Ground-state bootstrap of an anharmonic well in a magnetic field

A spinless particle of unit mass and charge moves in ℝ², with ħ = 1, in a uniform field B = 0.5 across the plane. H = ½(p − A)² + V, with A = ½B(−y, x) and
  V = 0.1x⁴ + y⁴ − 0.5x²y² + 0.5y³.
Bound the ground energy E₀ on both sides.

Bounds, including those on V and trial energies, are rounded outwards (lower ones down, upper ones up). Widths, growth factors and percentages come from the printed numbers, and keep two significant digits.

Expanded,
  H = 0.5p_x² + 0.5p_y² − 0.25xp_y + 0.25yp_x + 0.1x⁴ − 0.5x²y² + y⁴ + 0.5y³ + 0.03125x² + 0.03125y².
Means are averaged over the symmetry x → −x with complex conjugation. The equations of motion are
  i[H, x] = p_x + 0.25y
  i[H, y] = p_y − 0.25x
  i[H, p_x] = 0.25p_y − 0.4x³ + xy² − 0.0625x
  i[H, p_y] = −0.25p_x + x²y − 4y³ − 1.5y² − 0.0625y
and stationarity gives
  O = x: ⟨p_x⟩ + 0.25⟨y⟩ = 0
  O = p_y: (−4⟨p_x⟩ + 16⟨x²y⟩ − 64⟨y³⟩ − 24⟨y²⟩ − ⟨y⟩)/16 = 0
  O = xy: ⟨xp_y⟩ + ⟨yp_x⟩ − 0.25⟨x²⟩ + 0.25⟨y²⟩ = 0
  O = xp_x: (80⟨p_x²⟩ + 20⟨xp_y⟩ + 20⟨yp_x⟩ − 32⟨x⁴⟩ + 80⟨x²y²⟩ − 5⟨x²⟩)/80 = 0
  O = yp_y: (16⟨p_y²⟩ − 4⟨xp_y⟩ − 4⟨yp_x⟩ + 16⟨x²y²⟩ − 64⟨y⁴⟩ − 24⟨y³⟩ − ⟨y²⟩)/16 = 0
No operator lowers the ground energy, so ⟨O†[H, O]⟩ ≥ 0:
  O = x − iy: −⟨xp_y⟩ + ⟨yp_x⟩ + 0.25⟨x²⟩ + 0.25⟨y²⟩ + 1 ≥ 0
  O = p_x + ip_y: (−20⟨p_x²⟩ − 20⟨p_y²⟩ + 32⟨x³p_y⟩ + 80⟨x²yp_x⟩ − 80⟨xy²p_y⟩ − 320⟨y³p_x⟩ − 120⟨y²p_x⟩ + 5⟨xp_y⟩ − 5⟨yp_x⟩ + 8⟨x²⟩ + 440⟨y²⟩ + 120⟨y⟩ + 5)/80 ≥ 0
  O = p_x − ip_y: (20⟨p_x²⟩ + 20⟨p_y²⟩ − 32⟨x³p_y⟩ − 80⟨x²yp_x⟩ + 80⟨xy²p_y⟩ + 320⟨y³p_x⟩ + 120⟨y²p_x⟩ − 5⟨xp_y⟩ + 5⟨yp_x⟩ + 8⟨x²⟩ + 440⟨y²⟩ + 120⟨y⟩ + 5)/80 ≥ 0
  O = p_x − ix: (−160⟨p_x²⟩ + 40⟨xp_y⟩ − 40⟨yp_x⟩ − 64⟨x⁴⟩ + 160⟨x²y²⟩ + 86⟨x²⟩ − 80⟨y²⟩ + 85)/160 ≥ 0
  O = p_y − iy: (−32⟨p_y²⟩ + 8⟨xp_y⟩ − 8⟨yp_x⟩ + 32⟨x²y²⟩ − 128⟨y⁴⟩ − 48⟨y³⟩ − 16⟨x²⟩ + 190⟨y²⟩ + 48⟨y⟩ + 17)/32 ≥ 0
Products of x and p are Weyl-ordered.

The lowest Landau level and V ≥ −0.126, which a sum of squares proves, give E₀ ≥ 0.124. With mixed moments, H equals 0.36 + v†Gv, where the positive pivots of G's Gaussian elimination show that it is a sum of squares:
  v = (ip_y, p_x, y², x², y, ix, 1), G = [0.5, 0.22, −0.11, 0.1, 0.34, −0.125, −0.064; 0.22, 0.5, 0, 0, 0.125, −0.17, 0; −0.11, 0, 1, −0.25, 0.25, 0.014, −0.16; 0.1, 0, −0.25, 0.1, 0, −0.013, −0.017; 0.34, 0.125, 0.25, 0, 0.35125, −0.078, −0.11; −0.125, −0.17, 0.014, −0.013, −0.078, 0.06525, 0.008; −0.064, 0, −0.16, −0.017, −0.11, 0.008, 0.15], pivots ≈ 0.50, 0.40, 0.97, 0.024, 0.0069, 0.0012, 0.033
So E₀ ≥ 0.36.

By themselves, squares O†O with O above weight 2 add nothing, since their leading terms can't cancel. They count in the rows that impose both ⟨O†O⟩ ≥ 0 and ⟨O†[H, O]⟩ ≥ 0. The weights are 1 for x and y and 2 for each momentum. The table has the least and greatest ⟨H⟩ that the constraints allow, for all O up to a weight, from exactly checked semidefinite duals. The width between them is relative to E₀ − min V ≈ 0.975.

constraints | free moments | lower | upper | width | seconds
squares only | 16 | 0.400 | none | — | 0.02
both, weight 2 | 13 | 0.400 | 1.977 | 1.6 | 0.04
both, weight 3 | 27 | 0.8421 | 0.962 | 0.12 | 0.09
both, weight 4 | 43 | 0.84996 | 0.8538 | 0.0039 | 0.4
both, weight 5 | 70 | 0.8501269 | 0.850163 | 3.7×10⁻⁵ | 2
both, weight 6 | 99 | 0.850129222 | 0.85012959 | 3.8×10⁻⁷ | 8

A trial state with 46 oscillator states a mode gives E₀ ≤ 0.850129281. With constraints left out at weight 4, each bound's distance from the opposite end of the best interval, [0.850129222, 0.850129281], grows by the factor in brackets:

restriction | lower | upper
momenta appear in no product | 0.835 (×89) | 1.932 (×290)
no product of two momenta | 0.8484 (×10) | 0.8562 (×1.7)
no O above weight 2 mixes variables | 0.837 (×78) | 0.926 (×21)
⟨O†[H, O]⟩ ≥ 0 only to weight 3, stationarity kept | 0.8423 (×46) | 0.961 (×30)
⟨O†O⟩ only to weight 3 | 0.8435 (×39) | 0.897 (×13)

With ⟨H⟩ at most the trial state's energy, the constraints bound other means, beside uncertified values.

mean of | certified at weight 4 | an optimum with squares only
L = xp_y − yp_x | [0.0726, 0.0742] | 0.15
x² + y² | [1.1842, 1.1901] | 2.41
y | [−0.1935, −0.1913] | −0.17
x² − y² | [0.4502, 0.4547] | 1.12
(x² + y²)² | [2.851, 2.870] | 5.86

The trial states (x + iy)ᵐ exp(−(x² + y²)/4v) have energies
  m = 0: 0.25/v + 0.0625v + 2.8v² ≤ 1.080 at v = 0.35
  m = 1: 0.5/v − 0.25 + 0.125v + 8.4v² ≤ 2.209 at v = 0.31
At B = 0, weight 4 and a trial state put the ground energy in [0.82176, 0.82196], so the diamagnetic shift is in [0.028169, 0.028370]. Keeping the zero-field state adds B²⟨x² + y²⟩/8 ≈ 0.03773, which is 33% above the shift's upper bound. In other fields, at weight 4:

B | E₀ | ⟨xp_y − yp_x⟩
0.25 | [0.8288, 0.8329] | [0.0353, 0.0391]
0.75 | [0.8844, 0.8883] | [0.1046, 0.1126]
1 | [0.9315, 0.9354] | [0.136, 0.147]